A one-dimensional mixture of three Bose gases and two Fermi gases with contact repulsion

Spinless particles fill an infinite line, with ħ = 1, total density 1 and pair potentials λc δ(x − x′). We bound the ground-state energy per particle, E, at λ = 0.05, 0.2, 0.5 and 2.

Species | Density | Mass | c with A | c with B | c with C | c with D | c with E
A (boson) | 0.2 | 1 | 3 | 1 | 3 | 1 | 1
B (boson) | 0.1 | 1 | 1 | 2 | 3 | 0 | 2
C (boson) | 0.5 | 1 | 3 | 3 | 6 | 3 | 3
D (fermion) | 0.1 | 5 | 1 | 0 | 3 | – | 4
E (fermion) | 0.1 | 5 | 1 | 2 | 3 | 4 | –

Bounds on E and e(γ) are rounded outwards (lower ones down, upper ones up). Gaps come from the printed numbers.

A Lieb–Liniger gas of density n, inverse mass μ and coupling g has the energy density μn³e(γ)/2, with γ = g/(μn). Here e rises from γ at weak coupling to π²/3, and is enclosed from its integral equation, at the unrounded γ. The lowest state of any symmetry is bosonic, so this is a lower bound for any set of species that share μ and g. Split H into such pieces, where the μ's of those that hold a species add to at most its 1/mass, and the g's of those that hold a pair to at most its λc. The pieces' energies add to a lower bound. Like fermions never meet, so their coupling counts as ∞.

λ | Piece | n | μ | g | γ | e(γ) ≥ | Energy
0.05 | ACDE | 0.9 | 0.082 | 0.05 | 0.678 | 0.4701 | 0.01405
0.05 | ABC | 0.8 | 0.31 | 0.05 | 0.202 | 0.1658 | 0.01316
0.05 | CDE | 0.7 | 0.118 | 0.1 | 1.21 | 0.7381 | 0.01494
0.05 | AC | 0.7 | 0.26 | 0.05 | 0.275 | 0.2184 | 0.00974
0.05 | BC | 0.6 | 0.228 | 0.05 | 0.365 | 0.2803 | 0.00690
So E ≥ 0.0587. Unused coupling: BC 0.05, BE 0.1, DE 0.05.
0.2 | ACDE | 0.9 | 0.089 | 0.2 | 2.50 | 1.210 | 0.0393
0.2 | ABC | 0.8 | 0.32 | 0.2 | 0.781 | 0.5271 | 0.0432
0.2 | CDE | 0.7 | 0.111 | 0.4 | 5.15 | 1.792 | 0.0341
0.2 | AC | 0.7 | 0.26 | 0.2 | 1.10 | 0.6866 | 0.0306
0.2 | BC | 0.6 | 0.216 | 0.2 | 1.54 | 0.8797 | 0.0205
So E ≥ 0.167. Unused coupling: BC 0.2, BE 0.4, DE 0.2.
0.5 | ACDE | 0.9 | 0.12 | 0.5 | 4.63 | 1.705 | 0.0746
0.5 | ABC | 0.8 | 0.31 | 0.5 | 2.02 | 1.055 | 0.0837
0.5 | CDE | 0.7 | 0.0796 | 0.77 | 13.8 | 2.523 | 0.0344
0.5 | AC | 0.7 | 0.25 | 0.5 | 2.86 | 1.313 | 0.0563
0.5 | BC | 0.6 | 0.19 | 0.5 | 4.39 | 1.660 | 0.0341
0.5 | C | 0.5 | 0.0504 | 0.23 | 9.13 | 2.244 | 0.0071
0.5 | D | 0.1 | 0.0004 | ∞ | ∞ | 3.289 | 7×10⁻⁷
0.5 | E | 0.1 | 0.0004 | ∞ | ∞ | 3.289 | 7×10⁻⁷
So E ≥ 0.290. Unused coupling: BC 0.5, BE 1, CD 0.23, CE 0.23, DE 0.73.
2 | ACDE | 0.9 | 0.2 | 2 | 11.1 | 2.383 | 0.1737
2 | ABC | 0.8 | 0.41 | 2 | 6.10 | 1.931 | 0.2027
2 | AC | 0.7 | 0.29 | 2 | 9.85 | 2.300 | 0.1144
2 | BC | 0.6 | 0.1 | 1.92 | 32.0 | 2.915 | 0.0315
2 | B | 0.1 | 0.49 | 0.08 | 1.63 | 0.9151 | 0.0002
So E ≥ 0.522. Unused coupling: BC 2.08, BE 4, CC 4.08, CD 4, CE 4, DE 6.

From above, a group of species shares one Lieb–Liniger wavefunction, with μ averaged over its particles and g over its pairs. Groups that overlap are independent, and add the mean field λc n n′ for each two of their species. Separate domains divide the line; n is then the density inside one, and its energy is weighted by its share.

λ | Group | Domain (share) | n | μ | g | γ | e(γ) ≤ | Energy
0.05 | A | 1 (0.3) | 2/3 | 1 | 0.15 | 0.225 | 0.1830 | 0.00813
0.05 | B | 1 (0.3) | 1/3 | 1 | 0.1 | 0.300 | 0.2361 | 0.00131
0.05 | D | 1 (0.3) | 1/3 | 0.2 | ∞ | ∞ | 3.290 | 0.00366
0.05 | C | 2 (0.7) | 5/7 | 1 | 0.3 | 0.420 | 0.3159 | 0.04029
0.05 | E | 2 (0.7) | 1/7 | 0.2 | ∞ | ∞ | 3.290 | 0.00067
Mean field adds 0.01738, so E ≤ 0.0715.
0.2 | A | 1 (0.38) | 10/19 | 1 | 0.6 | 1.14 | 0.7059 | 0.0196
0.2 | B | 1 (0.38) | 5/19 | 1 | 0.4 | 1.52 | 0.8705 | 0.0030
0.2 | DE | 1 (0.38) | 10/19 | 0.2 | ∞ | ∞ | 3.290 | 0.0182
0.2 | C | 2 (0.62) | 25/31 | 1 | 1.2 | 1.49 | 0.8574 | 0.1394
Mean field adds 0.0421, so E ≤ 0.223.
0.5 | A | 1 (0.24) | 5/6 | 1 | 1.5 | 1.80 | 0.9788 | 0.0680
0.5 | E | 1 (0.24) | 5/12 | 0.2 | ∞ | ∞ | 3.290 | 0.0057
0.5 | B | 2 (0.13) | 10/13 | 1 | 1 | 1.30 | 0.7779 | 0.0230
0.5 | D | 2 (0.13) | 10/13 | 0.2 | ∞ | ∞ | 3.290 | 0.0195
0.5 | C | 3 (0.63) | 50/63 | 1 | 3 | 3.78 | 1.539 | 0.2423
Mean field adds 0.0417, so E ≤ 0.401.
2 | AC | 1 (0.81) | 70/81 | 1 | 444/49 | 10.5 | 2.344 | 0.6127
2 | B | 2 (0.11) | 10/11 | 1 | 4 | 4.40 | 1.664 | 0.0688
2 | D | 2 (0.11) | 10/11 | 0.2 | ∞ | ∞ | 3.290 | 0.0272
2 | E | 3 (0.08) | 1.25 | 0.2 | ∞ | ∞ | 3.290 | 0.0514
So E ≤ 0.761.

Method | λ = 0.05 | λ = 0.2 | λ = 0.5 | λ = 2
E ≥, pieces of one species (0.04 s per λ) | 0.0296 | 0.080 | 0.130 | 0.189
E ≥, pieces of up to two species (0.1 s) | 0.0484 | 0.139 | 0.239 | 0.394
E ≥, pieces of up to three species (0.2 s) | 0.0574 | 0.164 | 0.285 | 0.511
E ≥, pieces of up to four species (0.3 s) | 0.0587 | 0.167 | 0.290 | 0.522
E ≥, pieces of up to five species (0.3 s) | 0.0587 | 0.167 | 0.290 | 0.522
E ≤, all independent | 0.0732 | 0.255 | 0.566 | 1.930
E ≤, one group | 1.3818 | 1.382 | 1.382 | 1.382
E ≤, all apart | 0.1137 | 0.294 | 0.509 | 0.903
E ≤, best grouping | 0.0715 | 0.223 | 0.401 | 0.761
best gap/upper bound | 18% | 25% | 28% | 31%